Solvable potentials from below for a quadratic-plus-quartic potential in five dimensions

(a) A particle in five dimensions has H = −∇² + V with V = 4r⁴ + r² (ħ²/2m = 1). E₀ < E₁ < … are its levels among radial states. Bound the first levels from below, each by its own solvable potential, and enclose the spacing E₁ − E₀.
(b) E₀ < E₁ < … are its levels with angular momentum ℓ = 1. The rest is as in (a).
(c) E₀ < E₁ < … are its levels with angular momentum ℓ = 2. The rest is as in (a).

Bounds are rounded outwards (lower ones down, upper ones up). Percentages and bounds on E₁ − E₀ come from the rounded numbers as printed.

(a) Here ∇²ψ = ψ″ + 4ψ′/r, with weight r⁴.

By the min–max principle, V ≥ V₀ + C everywhere puts each level at least C above the matching level of V₀. The best V₀ can differ for each n.

Level n = 0. The harmonic potential V₀ = 9r² has levels eₙ = 3(4n + 5). Since
  V − V₀ + 4 = 4r⁴ − 8r² + 4 = 4(r² − 1)² ≥ 0
min–max gives E₀ ≥ 15 − 4 = 11.

Level n = 1. The harmonic potential V₀ = 49r²/4 has levels eₙ = (7/2)(4n + 5). Since
  V − V₀ + 8 = 4r⁴ − 45r²/4 + 8 = 4(r² − 45/32)² + 23/256 ≥ 0
min–max gives E₁ ≥ 63/2 − 8 = 47/2.

Level n = 2. The harmonic potential V₀ = 16r² has levels eₙ = 4(4n + 5). Since
  V − V₀ + 113/8 = 4r⁴ − 15r² + 113/8 = 4(r² − 15/8)² + 1/16 ≥ 0
min–max gives E₂ ≥ 52 − 113/8 = 303/8.

Upper bounds. The eigenvalues of H on any two-dimensional subspace, its Ritz values, lie above E₀ and E₁ in turn. Take φ = √r·e^(−2r²) and the orthogonal χ = (r² − 3/4)φ. Matrix elements are taken as (g, Hh) = ∫(g′h′ + Vgh). Averaging over the normalized φ², ⟨rⁿ⁺²⟩/⟨rⁿ⟩ = (n + 6)/8, so ⟨1/r²⟩ = 2, ⟨r²⟩ = 3/4, ⟨r⁴⟩ = 3/4, ⟨r⁶⟩ = 15/16 and ⟨r⁸⟩ = 45/32. Then
  (φ, Hφ) = ⟨4r⁴ + 17r² − 4 + 1/(4r²)⟩ = 3 + 51/4 − 4 + 1/2 = 49/4
  (φ, Hχ) = ⟨4r⁶ + 14r⁴ − 99r²/4 + 17/4 − 3/(16r²)⟩ = 15/4 + 21/2 − 297/16 + 17/4 − 3/8 = −7/16
  (χ, Hχ) = ⟨4r⁸ + 11r⁶ − 173r⁴/4 + 541r²/16 − 33/8 + 9/(64r²)⟩ = 45/8 + 165/16 − 519/16 + 1623/64 − 33/8 + 9/32 = 321/64
  ‖χ‖² = ⟨r⁴ − 3r²/2 + 9/16⟩ = 3/4 − 9/8 + 9/16 = 3/16
The Ritz values solve (E − 49/4)(E − 107/4) = 49/48, so E₀ ≤ 39/2 − √((29/4)² + 49/48) = 39/2 − √1929/6 < 12.2 and E₁ ≤ 39/2 + √((29/4)² + 49/48) = 39/2 + √1929/6 < 26.9.

So 11.0 ≤ E₀ ≤ 12.2 and 23.5 ≤ E₁ ≤ 26.9, which gives 11.3 ≤ E₁ − E₀ ≤ 15.9. Numerically (not certified) the levels are 12.11, 26.62 and 43.31, so the lower bounds 11.0, 23.5 and 37.8 miss by 7.6%, 22% and 38% of the first spacing.

(b) Writing ψ = rYf(r), with Y a spherical harmonic, makes f a radial function in 7 dimensions, with ∇²f = f″ + 6f′/r and weight r⁶.

Level n = 0. The harmonic potential V₀ = 9r² has levels eₙ = 3(4n + 7). Since
  V − V₀ + 4 = 4r⁴ − 8r² + 4 = 4(r² − 1)² ≥ 0
min–max gives E₀ ≥ 21 − 4 = 17.

Level n = 1. The harmonic potential V₀ = 49r²/4 has levels eₙ = (7/2)(4n + 7). Since
  V − V₀ + 8 = 4r⁴ − 45r²/4 + 8 = 4(r² − 45/32)² + 23/256 ≥ 0
min–max gives E₁ ≥ 77/2 − 8 = 61/2.

Level n = 2. The harmonic potential V₀ = 16r² has levels eₙ = 4(4n + 7). Since
  V − V₀ + 113/8 = 4r⁴ − 15r² + 113/8 = 4(r² − 15/8)² + 1/16 ≥ 0
min–max gives E₂ ≥ 60 − 113/8 = 367/8.

Upper bounds. Take φ = r^(1/3) e^(−2r²) and the orthogonal χ = (r² − 23/24)φ. Averaging over the normalized φ², ⟨rⁿ⁺²⟩/⟨rⁿ⟩ = (3n + 23)/24, so ⟨1/r²⟩ = 24/17, ⟨r²⟩ = 23/24, ⟨r⁴⟩ = 667/576, ⟨r⁶⟩ = 23345/13824 and ⟨r⁸⟩ = 957145/331776. Then
  (φ, Hφ) = ⟨4r⁴ + 17r² − 8/3 + 1/(9r²)⟩ = 667/144 + 391/24 − 8/3 + 8/51 = 45077/2448
  (φ, Hχ) = ⟨4r⁶ + 79r⁴/6 − 647r²/24 + 10/3 − 23/(216r²)⟩ = 23345/3456 + 52693/3456 − 14881/576 + 10/3 − 23/153 = −199/306
  (χ, Hχ) = ⟨4r⁸ + 28r⁶/3 − 6851r⁴/144 + 23905r²/576 − 851/216 + 529/(5184r²)⟩ = 957145/82944 + 163415/10368 − 4569617/82944 + 549815/13824 − 851/216 + 529/3672 = 1923559/235008
  ‖χ‖² = ⟨r⁴ − 23r²/12 + 529/576⟩ = 667/576 − 529/288 + 529/576 = 23/96
The Ritz values solve (E − 45077/2448)(E − 83633/2448) = 316808/179469, so E₀ ≤ 64355/2448 − √((63/8)² + 316808/179469) < 18.4 and E₁ ≤ 64355/2448 + √((63/8)² + 316808/179469) < 34.3.

So 17.0 ≤ E₀ ≤ 18.4 and 30.5 ≤ E₁ ≤ 34.3, which gives 12.1 ≤ E₁ − E₀ ≤ 17.3. Numerically (not certified) the levels are 18.27, 34.13 and 51.84, so the lower bounds 17.0, 30.5 and 45.8 miss by 8.0%, 23% and 38% of the first spacing.

(c) Writing ψ = r²Yf(r), with Y a spherical harmonic, makes f a radial function in 9 dimensions, with ∇²f = f″ + 8f′/r and weight r⁸.

Level n = 0. The harmonic potential V₀ = 49r²/4 has levels eₙ = (7/2)(4n + 9). Since
  V − V₀ + 95/12 = 4r⁴ − 45r²/4 + 95/12 = 4(r² − 45/32)² + 5/768 ≥ 0
min–max gives E₀ ≥ 63/2 − 95/12 = 283/12.

Level n = 1. The harmonic potential V₀ = 16r² has levels eₙ = 4(4n + 9). Since
  V − V₀ + 113/8 = 4r⁴ − 15r² + 113/8 = 4(r² − 15/8)² + 1/16 ≥ 0
min–max gives E₁ ≥ 52 − 113/8 = 303/8.

Level n = 2. With the same comparison to V₀ = 16r², min–max gives E₂ ≥ 68 − 113/8 = 431/8.

Upper bounds. Take φ = r e^(−9r²/4) and the orthogonal χ = (r² − 11/9)φ. Averaging over the normalized φ², ⟨rⁿ⁺²⟩/⟨rⁿ⟩ = (n + 11)/9, so ⟨1/r²⟩ = 1, ⟨r²⟩ = 11/9, ⟨r⁴⟩ = 143/81, ⟨r⁶⟩ = 715/243 and ⟨r⁸⟩ = 12155/2187. Then
  (φ, Hφ) = ⟨4r⁴ + 85r²/4 − 9 + 1/r²⟩ = 572/81 + 935/36 − 9 + 1 = 8111/324
  (φ, Hχ) = ⟨4r⁶ + 589r⁴/36 − 1583r²/36 + 14 − 11/(9r²)⟩ = 2860/243 + 84227/2916 − 17413/324 + 14 − 11/9 = −455/1458
  (χ, Hχ) = ⟨4r⁸ + 413r⁶/36 − 11821r⁴/162 + 27457r²/324 − 187/9 + 121/(81r²)⟩ = 48620/2187 + 295295/8748 − 1690403/13122 + 302027/2916 − 187/9 + 121/81 = 150337/13122
  ‖χ‖² = ⟨r⁴ − 22r²/9 + 121/81⟩ = 143/81 − 242/81 + 121/81 = 22/81
The Ritz values solve (E − 8111/324)(E − 13667/324) = 207025/577368, so E₀ ≤ 10889/324 − √((463/54)² + 207025/577368) < 25.1 and E₁ ≤ 10889/324 + √((463/54)² + 207025/577368) < 42.3.

So 23.5 ≤ E₀ ≤ 25.1 and 37.8 ≤ E₁ ≤ 42.3, which gives 12.7 ≤ E₁ − E₀ ≤ 18.8. Numerically (not certified) the levels are 24.96, 41.98 and 60.61, so the lower bounds 23.5, 37.8 and 53.8 miss by 8.6%, 25% and 40% of the first spacing.